Stretching zero-point energy of OCl₂

Consider the 2 bonds of OCl₂, leaving out all other motion: 1 and 2 are O–Cl (1.708 Å, a = 1.89 Å⁻¹). With Δrᵢ a bond's extension and aᵢ its Morse parameter, let xᵢ = aᵢΔrᵢ ∈ ℝ, pᵢ = −i∂/∂xᵢ and yᵢ = 1 − exp(−xᵢ). Wilson's kinetic matrix and B3LYP/def2-TZVPP force constants, rounded and without couplings under 0.4%, give symmetric matrices g and f. In cm⁻¹, H = p·gp + y·fy, with

p·gp = 5.49(p₁² + p₂²) − 2.9p₁p₂,
y·fy = 20800(y₁² + y₂²) + 10000y₁y₂.

Bound its lowest eigenvalue E. All claims are about this model, not about experiment.

Bounds, including any figure marked "at least" or "at most", are rounded outwards (lower ones down, upper ones up); within lower bounds, ε and d·η/2 are rounded up, and the bonds' energies down, while the full N is shrunk slightly. The percentages below come from the printed numbers.

Uncoupled, each bond would be a Morse oscillator with energy √(gᵢᵢfᵢᵢ) − gᵢᵢ/4, in all 2·336.551 = 673.102. Since |2gᵢⱼpᵢpⱼ| ≤ ε(gᵢᵢpᵢ² + gⱼⱼpⱼ²) for ε = |gᵢⱼ|/√(gᵢᵢgⱼⱼ), and likewise for f, paying for the cross terms leaves the shares (0.735, 0.735) of the gᵢᵢ and (0.759, 0.759) of the fᵢᵢ. So E ≥ 2·251.38 = 502.76, and with one quantum in bond 1 the next level is at least 999.48.

Completing a square with any vector field F(x) gives p·gp ≥ div F − F·g⁻¹F. Take F = N(y − η) for a matrix N with diagonal d, so that div F = Σdᵢ(1 − yᵢ), and put η = f⁻¹d/2. What remains is a quadratic form, and

E ≥ tr N − d·η/2 whenever f − Nᵀg⁻¹N ⪰ 0.

For N = diag(322.8, 322.8) that matrix has the pivots 397, 15.8, and E ≥ 645.6 − 2.02. The choice N = √(gf) makes the matrix vanish. Its trace is half the sum of the harmonic frequencies 645.7, 662.3, which before their rounding is at least 653.987. It has d = (326.99, 326.99) and η = (0.00634, 0.00634), whose unrounded values give d·η/2 ≤ 2.073. A rounded version that passes the test exactly is N = [326.98, −4.14; −4.14, 326.98], which gives 651.88.

From above, take the product of exp(−bᵢ(1 − mᵢ)xᵢ + bᵢyᵢ), with b = (61.55, 61.55) and means ⟨y⟩ = m = (0.00655, 0.00655). Its energy is 335.70 (kinetic) + 335.72 (variances) + 2.21 (m·fm). Ritz's method multiplies it by polynomials in y. Each distance below is to the best opposite bound, 651.99128 or 651.99211, relative to the anharmonic correction 2.073.

method | bound | distance | time
N diagonal | ≥ 643.58 | 406% | 20 ms
N full (4 entries) | ≥ 651.914 | 3.8% | <1 ms
degree 0 (1 function) | ≤ 673.7 | 1050% | 10 ms
degree 2 (6 functions) | ≤ 652.80 | 39% | 10 ms
degree 4 (15 functions) | ≤ 652.029 | 1.8% | 10 ms
degree 6 (28 functions) | ≤ 651.9936 | 0.11% | 10 ms
degree 8 (45 functions) | ≤ 651.99211 | 0.040% | 20 ms

Temple's inequality, with the variance 0.2840 at degree 8 and the next level's bound 999.48, gives E ≥ 651.99128. That beats the full N. So 651.99128 ≤ E ≤ 651.99211 for OCl₂, and the uncoupled value is too high by at least 21.

Relative to the diagonal, bonds 1 and 2 are coupled by −0.264 in g and 0.240 in f, and their y's have correlation −0.251 in the Ritz state. Ignoring it costs at most 8.5 from below (N diagonal) and at most 22 from above (a product).

Gaps and ratios use the printed bounds unless stated. Intermediate decimals and uncertified values are each rounded from full precision. The final lower bound is from Temple's inequality. The rounded N that is printed proves less.